# A lower bound from separate bonds, with squares for the couplings between them: 7 electrons in 6 orbitals of Cu(NH₃)(CN)₃⁻

Cu(NH₃)(CN)₃⁻, square planar at the metal. Bond lengths in Å: C10–N11 1.17. We keep 7 electrons in 6 atom-centred combinations of ROHF/6-31G orbitals of the doublet, and freeze the other 72. They are 1 = sp(N11), 2 = p(C10), 3 = p(N11), 4 = p′(C10), 5 = p′(N11), 6 = d(Cu). Only the Coulomb integrals (pp|qq) and the larger exchange integrals (pq|pq) are kept, and the mean field of the others is included in h. Off-diagonal elements of h that are smaller than 20 millihartree are dropped.

H = Σ h_pq E_pq + ½ Σ (pq|rs) (E_pq E_rs − δ_qr E_ps), where E_pq = a†_p↑ a_q↑ + a†_p↓ a_q↓. It is defined by these rounded integrals, in millihartree, with h_pq = h_qp and (pq|rs) = (qp|rs) = (rs|pq). Any others are zero.
h11 = −3260, h22 = −2323, h33 = −3102, h44 = −2320, h55 = −3110, h66 = −1634, h23 = −200, h45 = −195
(11|11) = 756, (11|22) = 314, (11|33) = 651, (11|44) = 311, (11|55) = 654, (11|66) = 160, (22|22) = 629, (22|33) = 367, (22|44) = 556, (22|55) = 359, (22|66) = 281, (33|33) = 730, (33|44) = 354, (33|55) = 658, (33|66) = 177, (44|44) = 613, (44|55) = 364, (44|66) = 281, (55|55) = 738, (55|66) = 176, (66|66) = 933
(13|13) = 92, (15|15) = 93, (24|24) = 33, (35|35) = 38

Proved bounds are rounded outwards, the gaps between them come from the printed numbers, and a number after “at most” is rounded up. Means, estimates and other approximate numbers below are rounded one at a time, so a list of them can miss its exact total in the last digit, and one that shows as zero may just be small. The bounds and gains that are used to compare choices come from unrounded coefficients, so a proof with rounded ones can differ from them. Choices that are combined are tuned again together, so their gains do not simply add.

The aim is to bound the lowest energy E of 7 electrons from below, while solving nothing larger than two orbitals. Write E12 for E_pq with p = 1 and q = 2, n1 = E11, T12 = E12 + E21, d1 = n1 (n1 − 1)/2 for double occupation, and |X|² = X†X.

An exchange integral K = (pq|pq) contributes −½ K n_p n_q − 2K S_p·S_q + K P_pq to H, where S_p is the spin in orbital p and P_pq = (E_pq² + E_qp²)/2 moves a pair. Between fragments, count its first term as part of the Coulomb repulsion.

## Choosing the fragments

Keep together pairs of orbitals that form bonds in the Hartree–Fock state, and give each fragment the number of electrons that it has there, rounded:
A: orbital 1, with two electrons
B: orbitals 2 and 3, joined by h23 = −200, with two electrons
C: orbitals 4 and 5, joined by h45 = −195, with two electrons
F: orbital 6, with one electron
Solving each bond in the mean field of the rest gives occupations near m = (2, 0.9, 1.1, 0.9, 1.1, 1). The potential that these put on each orbital from the other fragments is (2056.25, 1789.45, 2408.5, 1777.95, 2417, 1214.1). Measure each fragment's excess of electrons Q, and each bond's dipole D, from them:
QA = n1 − 2, QB = n2 + n3 − 2, QC = n4 + n5 − 2, QF = n6 − 1
DB = (n2 − n3)/2 + 0.1, DC = (n4 − n5)/2 + 0.1

Then, with the mean field's double counting as the constant,
H = −6922.655 + HA + HB + HC + HF + W − 184 S1·S3 + 92 P13 − 186 S1·S5 + 93 P15 − 66 S2·S4 + 33 P24 − 76 S3·S5 + 38 P35
HA = −1203.75 n1 + 756 d1
HB = −533.55 n2 − 693.5 n3 + 629 d2 + 730 d3 + 367 n2 n3 − 200 T23
HC = −542.05 n4 − 693 n5 + 613 d4 + 738 d5 + 364 n4 n5 − 195 T45
HF = −419.9 n6 + 933 d6
W = 459.5 QA QB + 459.25 QA QC + 160 QA QF − 291 QA DB − 296.5 QA DC + 472.875 QB QC + 229 QB QF − 52.25 QB DC + 228.5 QC QF − 47.25 QC DB + 104 QF DB + 105 QF DC + 465.5 DB DC

## A trial state

Each bond's lowest singlet comes from a 3 × 3 matrix. With the electrons created in the order of their orbitals, up before down, the fragments' states are close to
φA = |2⟩, with ⟨HA⟩ ≈ −1651.5
φB = 28|20⟩ + 50|↑↓⟩ − 50|↓↑⟩ + 42|02⟩, with ⟨HB⟩ ≈ −1139.7 and ⟨DB²⟩ ≈ 0.32
φC = 30|20⟩ + 50|↑↓⟩ − 50|↓↑⟩ + 39|02⟩, with ⟨HC⟩ ≈ −1139.4 and ⟨DC²⟩ ≈ 0.32
φF = |↑⟩, with ⟨HF⟩ ≈ −419.9
From the unrounded means, their product Φ has an energy of about −11273.5. Mixing in a little of what the couplings do to it, in amounts that are tuned numerically with the whole of H, gives
ψ = (1 − 0.34 DB DC) Φ
and summing exactly over its determinants shows that E ≤ −11292.0.

## A first bound

Each P_pq − 2 S_p·S_q is at least −1, as its two parts act on different occupations, so the exchange contributes at least −256. W has only cross terms, and since 2xy ≥ −x² − y², it becomes a sum of squares once enough of each Q² and D² is added. What is added is subtracted from that fragment's Hamiltonian. The amounts are tuned numerically. A Q² costs nothing so long as the fragment still prefers its own number of electrons, but a D² costs its mean value, so the tuning keeps those small.

Completing squares exactly, with the last Q eliminated, confirms that
W + 355 QA² + 347 QB² + 345 QC² + 96 QF² + 237 DB² + 241 DC² ≥ 0.
Subtract from each fragment's Hamiltonian all the terms that were added for it to complete squares, and also μQ, with μ = 86, which changes nothing as the Q add up to zero. Its lowest levels with each number of electrons, rounded down, are then these.

| fragment | 0 | 1 | 2 | 3 | 4 |
| --- | --- | --- | --- | --- | --- |
| A | −1248.0 | −1472.8 | −1651.5 | none | none |
| B | −1218.4 | −1144.0 | −1230.5 | −1121.8 | −1189.5 |
| C | −1210.5 | −1140.9 | −1231.6 | −1138.1 | −1217.6 |
| F | −10.0 | −419.9 | −88.8 | none | none |

Adding the lowest of each gives E ≥ −6922.655 − 256 − 1651.5 − 1230.5 − 1231.6 − 419.9 = −11712.155.

The lower bound is at most 420.2 below the upper bound. Evaluating each nonnegative part in ψ shows where that slack lies.

| part | slack |
| --- | --- |
| the bound on the exchange | 256.0 |
| the quadratic form | 124.5 |
| fragment A, above its lowest level | 0.0 |
| fragment B, above its lowest level | 19.5 |
| fragment C, above its lowest level | 20.0 |
| fragment F, above its lowest level | 0.0 |
| rounding of the total and of the rows above | 0.2 |

## What to improve

The couplings lower the energy from Φ to ψ by only about 18.5, as they act at second order, while this bound pays for them at first order. The cure is to use squares whose large part gives zero on Φ.

With the best coefficients, better squares would gain this much (computed, not proved).

| better squares for | gain |
| --- | --- |
| the exchange | 210.3 |
| the dipoles | 132.1 |

Treat the exchange and the dipoles. Together they could gain about 295.1.

Besides rounding, two things can make a proof fall short: its tuning leaves safety margins, and it doesn't split a coupling between two fragments if either unrounded part would be under a fifth of it.

## Squares for the exchange

The spin S_p of one orbital in a bond turns the bond's singlet into its triplet. So does the anti-Hermitian spin current S_pq − S_qp, where S_pq = ½ a_p† σ a_q with σ the Pauli matrices. A combination Y of the two annihilates the singlet if, apart from its sign, the current's coefficient is the covalent amplitude divided by the sum of the ionic ones. Rounding that gives
Y2 = S2 − 0.71(S23 − S32)
Y3 = S3 + 0.71(S23 − S32)
Y4 = S4 − 0.72(S45 − S54)
Y5 = S5 + 0.72(S45 − S54)

The spin of a filled or empty orbital gives zero on Φ as it is, so there Y_p = S_p. For a spin S_r in another fragment, summing over components, |α Y_p + ½ τ S_r|²/α = τ S_p·S_r + α |Y_p|² + (τ²/4α) S_r², and α can grow until an excited level of p's fragment comes down to its ground state. With tuned values, and rounding up,
−184 S1·S3 + 62.7|Y3|² + 135 S1² ≥ 0
−186 S1·S5 + 61.4|Y5|² + 141 S1² ≥ 0
−33 S2·S4 + 15.4|Y2|² + 17.7 S4² ≥ 0
−33 S2·S4 + 15.2|Y4|² + 18 S2² ≥ 0
−39 S3·S5 + 18.4|Y3|² + 20.7 S5² ≥ 0
−37 S3·S5 + 17.2|Y5|² + 20 S3² ≥ 0

Removing a pair from orbital p, with b_p = a_p↓ a_p↑, either starts from Q > 0 in its fragment or ends at Q < −1. With brackets for the projectors on these, and e_p = 1 − n_p + d_p for an empty orbital, the squares |α b_p [Q > 0] + τ b_q|²/α + |α′ b_p† [Q < −1] + τ b_q†|²/α′ give, after rounding up,
73 P13 + 154 e1 [QA < −1] + 34.7 e3 ≥ 0
19 P13 + 63 d3 [QB > 0] + 5.8 d1 + 84 e3 [QB < −1] + 4.3 e1 ≥ 0
65 P15 + 140 e1 [QA < −1] + 30.2 e5 ≥ 0
28 P15 + 97 d5 [QC > 0] + 8.1 d1 + 395 e5 [QC < −1] + 2 e1 ≥ 0
24 P24 + 52 d2 [QB > 0] + 11.1 d4 + 104 e2 [QB < −1] + 5.6 e4 ≥ 0
9 P24 + 19 d4 [QC > 0] + 4.3 d2 + 133 e4 [QC < −1] + 0.7 e2 ≥ 0
38 P35 + 60.1 d3 [QB > 0] + 24.1 d5 + 365 e3 [QB < −1] + 4 e5 ≥ 0

## Squares for the dispersion

Give half of each product of two dipoles to each of its bonds. The terms of W with a dipole are then Σ D V, where the fields are
VB = −291 QA − 47.25 QC + 104 QF + 232.75 DC
VC = −296.5 QA − 52.25 QB + 105 QF + 232.75 DB
D doesn't vanish on a bond's state φ, but the anti-Hermitian current E_pq − E_qp excites φ in nearly the same way. So R = D + y (E_pq − E_qp) nearly annihilates it, when y minimizes the length of Rφ:
RB = DB − 0.34(E23 − E32), with ⟨|RB|²⟩ ≈ 0.003 in φB
RC = DC − 0.34(E45 − E54), with ⟨|RC|²⟩ ≈ 0.001 in φC
The current drops out of the cross term of the square w |R + V/2w|² = w |R|² + D V + V²/4w, because it commutes with V. That replaces D V by −V²/4w, a polarization energy, and subtracts w |R|² from the bond's Hamiltonian. So w can grow until that brings one of the bond's other levels down to φ. Tuning all the coefficients together gives w = 366 for B and w = 347 for C. What is left of W is its terms with two Q, which we call W′.

## The improved bound

Completing squares exactly, with the last Q eliminated, confirms that
W′ − VB²/1464 − VC²/1388 + 425 QA² + 236 QB² + 244 QC² + 335 QF² + 86 DB² + 80 DC² ≥ 0.
Subtract from each fragment's Hamiltonian all the terms that were added for it to complete squares, and also μQ, with μ = 174, which changes nothing as the Q add up to zero. Its lowest levels with each number of electrons, rounded down, are then these.

| fragment | 0 | 1 | 2 | 3 | 4 |
| --- | --- | --- | --- | --- | --- |
| A | −1652.3 | −1661.8 | −1665.4 | none | none |
| B | −1189.0 | −989.5 | −1203.8 | −1199.0 | −1103.1 |
| C | −1200.1 | −995.4 | −1211.6 | −1207.8 | −1142.6 |
| F | −161.0 | −419.9 | −415.8 | none | none |

Adding the lowest of each gives E ≥ −6922.655 − 1665.4 − 1203.8 − 1211.6 − 419.9 = −11423.355.

The lower bound is at most 131.4 below the upper bound. Evaluating each nonnegative part in ψ shows where that slack lies.

| part | slack |
| --- | --- |
| the squares for S1·S3 | 0.0 |
| the squares for P13 | 9.5 |
| the squares for S1·S5 | 0.0 |
| the squares for P15 | 12.0 |
| the squares for S2·S4 | 17.7 |
| the squares for P24 | 3.2 |
| the squares for S3·S5 | 20.2 |
| the squares for P35 | 5.4 |
| the square with RB | 3.4 |
| the square with RC | 3.0 |
| the quadratic form | 29.5 |
| fragment A, above its lowest level | 0.0 |
| fragment B, above its lowest level | 12.1 |
| fragment C, above its lowest level | 15.3 |
| fragment F, above its lowest level | 0.0 |
| rounding of the total and of the rows above | 0.1 |

## Result

So, rounding outwards, −11423.4 ≤ E ≤ −11292.0 is proved for this Hamiltonian. The window is 131.4 millihartree wide. Diagonalizing in floating point gives E ≈ −11299.9, which isn't part of the proof.

# The same method for 4 electrons in 6 orbitals of the molecule BC(C)BC=C

The molecule C₄H₁₀B₂ (SMILES BC(C)BC=C, with its heavy atoms numbered from the left). Bond lengths in Å: B1–H8 1.17; C2–H9 1.10. We keep 4 electrons in 6 atom-centred combinations of RHF/6-31G orbitals, and freeze the other 40. They are 1 = sp(C2→H9), 2 = s(H9), 3 = sp(B1→H8), 4 = s(H8), 5 = p(B1), 6 = p(B4). Only the Coulomb integrals (pp|qq) and the larger exchange integrals (pq|pq) are kept, and the mean field of the others is included in h. Off-diagonal elements of h that are smaller than 20 millihartree are dropped.

H = Σ h_pq E_pq + ½ Σ (pq|rs) (E_pq E_rs − δ_qr E_ps), where E_pq = a†_p↑ a_q↑ + a†_p↓ a_q↓. It is defined by these rounded integrals, in units of 5 millihartree, with h_pq = h_qp and (pq|rs) = (qp|rs) = (rs|pq). Any others are zero.
h11 = −275, h22 = −237, h33 = −241, h44 = −240, h55 = −233, h66 = −132, h12 = −80, h13 = 14, h15 = −13, h16 = −12, h24 = −4, h34 = −80, h56 = −12
(11|11) = 160, (11|22) = 98, (11|33) = 54, (11|44) = 40, (11|55) = 57, (11|66) = 56, (22|22) = 163, (22|33) = 42, (22|44) = 32, (22|55) = 45, (22|66) = 44, (33|33) = 128, (33|44) = 93, (33|55) = 99, (33|66) = 39, (44|44) = 172, (44|55) = 68, (44|66) = 32, (55|55) = 97, (55|66) = 43, (66|66) = 96
(35|35) = 12

The aim is to bound the lowest energy E of 4 electrons from below, while solving nothing larger than two orbitals.

## Choosing the fragments

Keep together pairs of orbitals that form bonds in the Hartree–Fock state, and give each fragment the number of electrons that it has there, rounded:
A: orbitals 1 and 2, joined by h12 = −80, with two electrons
B: orbitals 3 and 4, joined by h34 = −80, with two electrons
C: orbital 5, with no electrons
F: orbital 6, with no electrons
Solving each bond in the mean field of the rest gives occupations near m = (1.1, 0.9, 1, 1, 0, 0). The potential that these put on each orbital from the other fragments is (94, 74, 97.2, 72.8, 264.2, 172.2). Measure each fragment's excess of electrons Q, and each bond's dipole D, from them:
QA = n1 + n2 − 2, QB = n3 + n4 − 2, QC = n5, QF = n6
DA = (n1 − n2)/2 − 0.1, DB = (n3 − n4)/2

Then, with the mean field's double counting as the constant,
H = −170 + HA + HB + HC + HF + W + 14 T13 − 13 T15 − 12 T16 − 4 T24 − 12 T56 − 24 S3·S5 + 12 P35
HA = −181 n1 − 163 n2 + 160 d1 + 163 d2 + 98 n1 n2 − 80 T12
HB = −143.8 n3 − 167.2 n4 + 128 d3 + 172 d4 + 93 n3 n4 − 80 T34
HC = 31.2 n5 + 97 d5
HF = 40.2 n6 + 96 d6
W = 42 QA QB + 51 QA QC + 50 QA QF + 12 QA DB + 80.5 QB QC + 35.5 QB QF + 10 QB DA + 43 QC QF + 12 QC DA + 25 QC DB + 12 QF DA + 7 QF DB + 4 DA DB

## A trial state

Each bond's lowest singlet comes from a 3 × 3 matrix. With the electrons created in the order of their orbitals, up before down, the fragments' states are close to
φA = 45|20⟩ + 50|↑↓⟩ − 50|↓↑⟩ + 37|02⟩, with ⟨HA⟩ ≈ −378.15 and ⟨DA²⟩ ≈ 0.40
φB = 42|20⟩ + 50|↑↓⟩ − 50|↓↑⟩ + 42|02⟩, with ⟨HB⟩ ≈ −352.02 and ⟨DB²⟩ ≈ 0.41
φC = |0⟩, with ⟨HC⟩ ≈ 0.00
φF = |0⟩, with ⟨HF⟩ ≈ 0.00
From the unrounded means, their product Φ has an energy of about −900.17. Mixing in a little of what the couplings do to it, in amounts that are tuned numerically with the whole of H, gives
ψ = (1 − 0.04 E13 − 0.02 E14 + 0.02 E23 − 0.04 E31 − 0.02 E32 + 0.01 E41 + 0.09 E51 + 0.04 E52 + 0.08 E61 + 0.04 E62) Φ
and summing exactly over its determinants shows that E ≤ −904.87.

## A first bound

Each T lies between −2 and 2, so the hops between fragments contribute at least −110. Each P_pq − 2 S_p·S_q is at least −1, as its two parts act on different occupations, so the exchange contributes at least −12.

Completing squares exactly, with the last Q eliminated, confirms that
W + 70.2 QA² + 64 QB² + 62.9 QC² + 67.2 QF² + 2.4 DA² + 5.3 DB² ≥ 0.
Subtract from each fragment's Hamiltonian all the terms that were added for it to complete squares, and also μQ, with μ = −48, which changes nothing as the Q add up to zero. Its lowest levels with each number of electrons, rounded down, are then these.

| fragment | 0 | 1 | 2 | 3 | 4 |
| --- | --- | --- | --- | --- | --- |
| A | −376.83 | −371.31 | −379.13 | −261.98 | −157.83 |
| B | −352.00 | −349.68 | −354.23 | −228.49 | −110.00 |
| C | 0.00 | 16.30 | 3.80 | none | none |
| F | 0.00 | 21.00 | 3.60 | none | none |

Adding the lowest of each gives E ≥ −170 − 110 − 12 − 379.13 − 354.23 = −1025.36.

The lower bound is at most 120.49 below the upper bound.

| part | slack |
| --- | --- |
| the bound on the hops | 100.76 |
| the bound on the exchange | 12.00 |
| the quadratic form | 6.18 |
| fragment A, above its lowest level | 0.64 |
| fragment B, above its lowest level | 0.34 |
| fragment C, above its lowest level | 0.27 |
| fragment F, above its lowest level | 0.30 |

## What to improve

The couplings lower the energy from Φ to ψ by only about 4.70, as they act at second order, while this bound pays for them at first order.

For the hops, it may help to use each bond's bonding and antibonding orbitals, which are nearly full and nearly empty unless the bond is stretched. Name them after the bond, with a star for antibonding. Before normalizing, simple ones are
A = (1, 1) and A* = (1, −1) on orbitals 1 and 2, with ⟨nA*⟩ ≈ 0.02 in φA
B = (1, 1) and B* = (1, −1) on orbitals 3 and 4, with ⟨nB*⟩ ≈ 0.02 in φB
Between the normalized orbitals, the hops are
5 T(A, B) + 9 T(A, B*) + 9 T(A*, B) + 5 T(A*, B*) − (13/√2) T(A, 5) − (13/√2) T(A*, 5) − (12/√2) T(A, 6) − (12/√2) T(A*, 6) − 12 T(5, 6)

With the best coefficients, better squares would gain this much (computed, not proved).

| better squares for | gain |
| --- | --- |
| the hops as they stand | 86.16 |
| the hops in terms of bonding and antibonding orbitals | 91.69 |
| the exchange | 11.00 |
| the dipoles | 3.06 |

Combined with the exchange and the dipoles, the two ways of treating the hops would gain about 105.20 and 110.40 in all, when tuned together. Treat the hops in terms of bonding and antibonding orbitals, the exchange and the dipoles.

## Squares for the hops that Pauli's principle blocks

A hop τ T between two nearly full orbitals p and q can hardly act. Summing over spin, |α a_p† − τ a_q†|²/α = τ T_pq + α (2 − n_p) + (τ²/α)(2 − n_q), in which both new terms nearly vanish on Φ. Between two nearly empty orbitals, use |α a_p + τ a_q|²/α in the same way. With α tuned, and rounding up,
5 T(A, B) + 5.14(2 − nA) + 4.87(2 − nB) ≥ 0
5 T(A*, B*) + 3.89 nA* + 6.43 nB* ≥ 0
−(13/√2) T(A*, 5) + 15.3 nA* + 5.53 n5 ≥ 0
−(12/√2) T(A*, 6) + 10.6 nA* + 6.8 n6 ≥ 0
−12 T(5, 6) + 9.12 n5 + 15.8 n6 ≥ 0

## Squares for the charge transfer

Let [Q > 0] and [Q < 0] project on too many and too few electrons in the fragment of orbital p. Removing an electron from p either starts from Q > 0 or ends at Q < 0, so, summing over spin,
|α a_p [Q > 0] + τ a_q|²/α + |α′ a_p† [Q < 0] − τ a_q†|²/α′ = τ T_pq + α n_p [Q > 0] + (τ²/α) n_q + α′ (2 − n_p) [Q < 0] + (τ²/α′)(2 − n_q).
The terms with α and α′ act only on ionized fragments, whose levels have room to come down. A hop's coefficient can be split into a part τ for each of its ends, to use the room in both fragments. With tuned values, and rounding up,
9 T(A, B*) + 98 nB* [QB > 0] + 0.83 nA + 6.87(2 − nB*) [QB < 0] + 11.8(2 − nA) ≥ 0
9 T(A*, B) + 89 nA* [QA > 0] + 0.92 nB + 7.65(2 − nA*) [QA < 0] + 10.6(2 − nB) ≥ 0
−(9/√2) T(A, 5) + 15 nA [QA > 0] + 2.7 n5 + 24(2 − nA) [QA < 0] + 1.69(2 − n5) ≥ 0
−(4/√2) T(A, 5) + 9.4 n5 [QC > 0] + 0.86 nA ≥ 0
−(12/√2) T(A, 6) + 37 n6 [QF > 0] + 1.95 nA ≥ 0

## Squares for the exchange

The spin S_p of one orbital in a bond turns the bond's singlet into its triplet. So does the anti-Hermitian spin current S_pq − S_qp, where S_pq = ½ a_p† σ a_q with σ the Pauli matrices. A combination Y of the two annihilates the singlet if, apart from its sign, the current's coefficient is the covalent amplitude divided by the sum of the ionic ones. Rounding that gives
Y3 = S3 − 0.6(S34 − S43)

With tuned values, and rounding up,
−24 S3·S5 + 18.6|Y3|² + 7.75 S5² ≥ 0

Removing a pair from orbital p, with b_p = a_p↓ a_p↑, either starts from Q > 0 in its fragment or ends at Q < −1. With brackets for the projectors on these, and e_p = 1 − n_p + d_p for an empty orbital, the squares |α b_p [Q > 0] + τ b_q|²/α + |α′ b_p† [Q < −1] + τ b_q†|²/α′ give
4 P35 + 9.3 d3 [QB > 0] + 1.73 d5 + 57 e3 [QB < −1] + 0.29 e5 ≥ 0
8 P35 + 17.8 d5 [QC > 0] + 3.6 d3 ≥ 0

## Squares for the dispersion

The terms of W with a dipole are then Σ D V, where the fields are
VA = 10 QB + 12 QC + 12 QF + 2 DB
VB = 12 QA + 25 QC + 7 QF + 2 DA
D doesn't vanish on a bond's state φ, but the anti-Hermitian current E_pq − E_qp excites φ in nearly the same way. So R = D + y (E_pq − E_qp) nearly annihilates it, when y minimizes the length of Rφ:
RA = DA − 0.41(E12 − E21), with ⟨|RA|²⟩ ≈ 0.001 in φA
RB = DB − 0.42(E34 − E43), with ⟨|RB|²⟩ ≈ 0.000 in φB
Tuning all the coefficients together gives w = 39.9 for A and w = 59.4 for B.

## The improved bound

Completing squares exactly, with the last Q eliminated, confirms that
W′ − VA²/159.6 − VB²/237.6 + 29.1 QA² + 40.7 QB² + 43.6 QC² + 22.8 QF² + 0.2 DA² + 0.2 DB² ≥ 0.
Subtract from each fragment's Hamiltonian all the terms that were added for it to complete squares, and also μQ, with μ = −44, which changes nothing as the Q add up to zero. Its lowest levels with each number of electrons, rounded down, are then these.

| fragment | 0 | 1 | 2 | 3 | 4 |
| --- | --- | --- | --- | --- | --- |
| A | −301.99 | −386.12 | −386.89 | −383.60 | −276.67 |
| B | −352.48 | −354.67 | −355.07 | −352.90 | −248.40 |
| C | −3.67 | −2.66 | −0.03 | none | none |
| F | 0.00 | 1.80 | 54.00 | none | none |

Adding the lowest of each gives E ≥ −170 − 386.89 − 355.07 − 3.67 = −915.63.

The lower bound is at most 10.76 below the upper bound.

| part | slack |
| --- | --- |
| the squares for T(A, B) | 0.39 |
| the squares for T(A, B*) | 1.33 |
| the squares for T(A*, B) | 1.45 |
| the squares for T(A*, B*) | 0.18 |
| the squares for T(A, 5) | 2.84 |
| the squares for T(A*, 5) | 0.34 |
| the squares for T(A, 6) | 1.53 |
| the squares for T(A*, 6) | 0.24 |
| the squares for T(5, 6) | 0.01 |
| the squares for S3·S5 | 0.11 |
| the squares for P35 | 1.04 |
| the square with RA | 0.06 |
| the square with RB | 0.02 |
| the quadratic form | 0.63 |
| fragment A, above its lowest level | 0.39 |
| fragment B, above its lowest level | 0.14 |
| fragment C, above its lowest level | 0.02 |
| fragment F, above its lowest level | 0.03 |
| rounding of the total and of the rows above | 0.01 |

## Result

So −915.63 ≤ E ≤ −904.87 is proved for this Hamiltonian. The window is 10.76 wide (about 54 millihartree). Diagonalizing in floating point gives E ≈ −905.21, which isn't part of the proof.